A particle in a polyiamond of 39 triangles

·· ·· ▲A ·· ·· ·· ·· ·· ··
▼B ▲C ▼D ▲E ▼F ▲G ▼H ▲I ··
▲J ▼K ▲L ▼M ▲N ▼O ▲P ▼Q ··
·· ·· ·· ▲R ▼S ▲T ▼U ▲V ▼W
·· ·· ▲X ▼Y ▲Z ▼a ▲b ▼c ▲d
·· ▲e ▼f ▲g ▼h ▲i ·· ·· ··
▲j ▼k ·· ▼l ·· ▼m ·· ·· ··

These equilateral triangles of side 1 are joined along their common edges. Bound the lowest eigenvalue λ₁ of the continuum −∇² with hard walls. How much must be known about the higher levels?

Bounds are rounded outwards (lower ones down, upper ones up), and the tabulated levels μ are rounded down and Ritz values up. Gaps come from the printed bounds.

The area is 39√3/4, so Faber–Krahn gives λ₁ ≥ 1.075. Along the three lattice directions, chord lengths ℓ are at most (6, 5, 4) in N; (5, 5, 4) in a; (6, 4, 4) in G and O. Each chord costs at least π²/ℓ², |∇ψ|² is 2/3 of the three squared derivatives' sum, and no triangle, listed or not, has a smaller Σ1/ℓ² than the first, so λ₁ ≥ (2π²/3)(1/36 + 1/25 + 1/16) ≥ 0.8571.

Crouzeix–Raviart functions are linear on each triangle and match only at edge midpoints. Their lowest level μ obeys μu = 16u − 4s, where s sums u over the other edges of an edge's two triangles. By Collatz–Wielandt, the largest s/u for any positive u on the 45 inner edges bounds μ from below:

edge | u | s | s/u ≤
AD | 18 | 25 + 37 = 62 | 3.445
BC | 13 | 25 + 20 = 45 | 3.462
CD | 25 | 18 + 13 + 20 + 37 = 88 | 3.520
CK | 20 | 13 + 25 + 12 + 21 = 71 | 3.550
DE | 37 | 18 + 25 + 36 + 53 = 132 | 3.568
EF | 36 | 37 + 53 + 39 = 129 | 3.584
EM | 53 | 37 + 36 + 42 + 75 = 190 | 3.585
FG | 39 | 36 + 34 + 67 = 137 | 3.513
GH | 34 | 39 + 67 + 15 = 121 | 3.559
GO | 67 | 39 + 34 + 86 + 79 = 238 | 3.553
HI | 15 | 34 + 19 = 53 | 3.534
IQ | 19 | 15 + 50 = 65 | 3.422
JK | 12 | 20 + 21 = 41 | 3.417
KL | 21 | 20 + 12 + 42 = 74 | 3.524
LM | 42 | 53 + 21 + 75 = 149 | 3.548
MN | 75 | 53 + 42 + 86 + 87 = 268 | 3.574
NO | 86 | 67 + 75 + 87 + 79 = 308 | 3.582
NS | 87 | 75 + 86 + 61 + 89 = 311 | 3.575
OP | 79 | 67 + 86 + 50 + 80 = 283 | 3.583
PQ | 50 | 19 + 79 + 80 = 178 | 3.560
PU | 80 | 79 + 50 + 89 + 68 = 286 | 3.575
RS | 61 | 87 + 41 + 89 = 217 | 3.558
RY | 41 | 61 + 32 + 52 = 145 | 3.537
ST | 89 | 87 + 61 + 89 + 82 = 319 | 3.585
TU | 89 | 80 + 89 + 82 + 68 = 319 | 3.585
Ta | 82 | 89 + 89 + 65 + 50 = 293 | 3.574
UV | 68 | 80 + 89 + 31 + 43 = 243 | 3.574
VW | 31 | 68 + 43 = 111 | 3.581
Vc | 43 | 68 + 31 + 32 + 21 = 152 | 3.535
XY | 32 | 41 + 19 + 52 = 112 | 3.500
Xf | 19 | 32 + 13 + 22 = 67 | 3.527
YZ | 52 | 41 + 32 + 65 + 48 = 186 | 3.577
Za | 65 | 82 + 52 + 48 + 50 = 232 | 3.570
Zh | 48 | 52 + 65 + 31 + 24 = 172 | 3.584
ab | 50 | 82 + 65 + 32 = 179 | 3.580
bc | 32 | 43 + 50 + 21 = 114 | 3.563
cd | 21 | 43 + 32 = 75 | 3.572
ef | 13 | 19 + 5 + 22 = 46 | 3.539
ek | 5 | 13 + 2 = 15 | 3.000
fg | 22 | 19 + 13 + 31 + 15 = 78 | 3.546
gh | 31 | 48 + 22 + 15 + 24 = 109 | 3.517
gl | 15 | 22 + 31 = 53 | 3.534
hi | 24 | 48 + 31 + 7 = 86 | 3.584
im | 7 | 24 | 3.429
jk | 2 | 5 | 2.500

So μ ≥ 16 − 4×190/53 = 88/53, from EM. Liu's bound 1/λ₁ ≤ 1/μ + (0.1893h)² allows for what such functions miss on triangles of side h. With h = 1 it gives λ₁ ≥ 1.567. From above, take a continuous piecewise linear ψ with these values on the lattice with h = 1/2, where dots lie on the wall:

             ·
           ·   ·
 ·   ·   ·   2   ·   ·   ·   ·   ·
   ·   1   3   6   7   9   8   5   ·
     ·   3   6  10  14  15  11   5   ·
   ·   1   3   6  12  18  17   9   ·
 ·   ·   ·   ·   ·  16  20  15   ·   ·   ·
               ·  11  19  18  11   4   ·
             ·   8  15  16  13   7   ·
           ·   5  10  11   9   6   3   ·
         ·   3   6   6   ·   ·   ·   ·   ·
       ·   1   3   4   2   ·
     ·   0   ·   1   ·   0   ·
   ·   0   ·   ·   ·   ·   ·
 ·   ·   ·       ·       ·

With Σψ² = 4936 and Σψψ′ = 12695 over neighbouring pairs, λ₁ ≤ 32(14808 − 12695)/(14808 + 12695) ≤ 2.459. On finer meshes, the same two methods give:

h | edges | μ | lower | upper | gap/upper | time
1/2 | 207 | 1.9848 | 1.950 | 2.446 | 20% | 10 ms
1/4 | 882 | 2.0959 | 2.086 | 2.274 | 8.3% | 20 ms
1/8 | 3636 | 2.142 | 2.139 | 2.215 | 3.4% | 70 ms
1/16 | 14760 | 2.1619 | 2.161 | 2.192 | 1.4% | 0.6 s (also bounding λ₂ to λ₅)

The finest mesh also proves λ₂ ≥ ρ = 3.53. For a normalized trial state u of energy Λ < ρ and a field σ with div σ = −Λu, let η² = ∫|σ − ∇u|². Lehmann–Goerisch gives 1/λ₁ ≤ 1/Λ + ρη²/(Λ²(ρ − Λ)).

degree | triangles | η² | lower | upper Λ | gap/upper | time
2 | 156 | 0.058 | 2.07 | 2.22 | 6.8% | 10 ms
4 | 156 | 0.0152 | 2.146 | 2.186 | 1.8% | 20 ms
2 | 336, graded | 0.0077 | 2.163 | 2.184 | 0.96% | 20 ms
4 | 516, graded | 7.0×10⁻⁵ | 2.17628 | 2.176471 | 0.0088% | 60 ms

Keep degree 4 without grading, whose lowest Ritz values are 2.186, 3.564, 4.605 and 5.538. With n states, ρ must bound level n + 1 and exceed the n-th of these.

n | source of ρ | ρ | λ₁ ≥ | gap/2.186
1 | two equal discs (Krahn–Szegő) | 2.15 | no bound | –
1 | h = 1/2 | 3.20 | 2.138 | 2.2%
1 | h = 1/4 | 3.43 | 2.144 | 1.9%
1 | h = 1/16 | 3.53 | 2.146 | 1.8%
2 | h = 1/16 | 4.56 | 2.156 | 1.4%
4 | h = 1/16 | 7.09 | 2.164 | 1.0%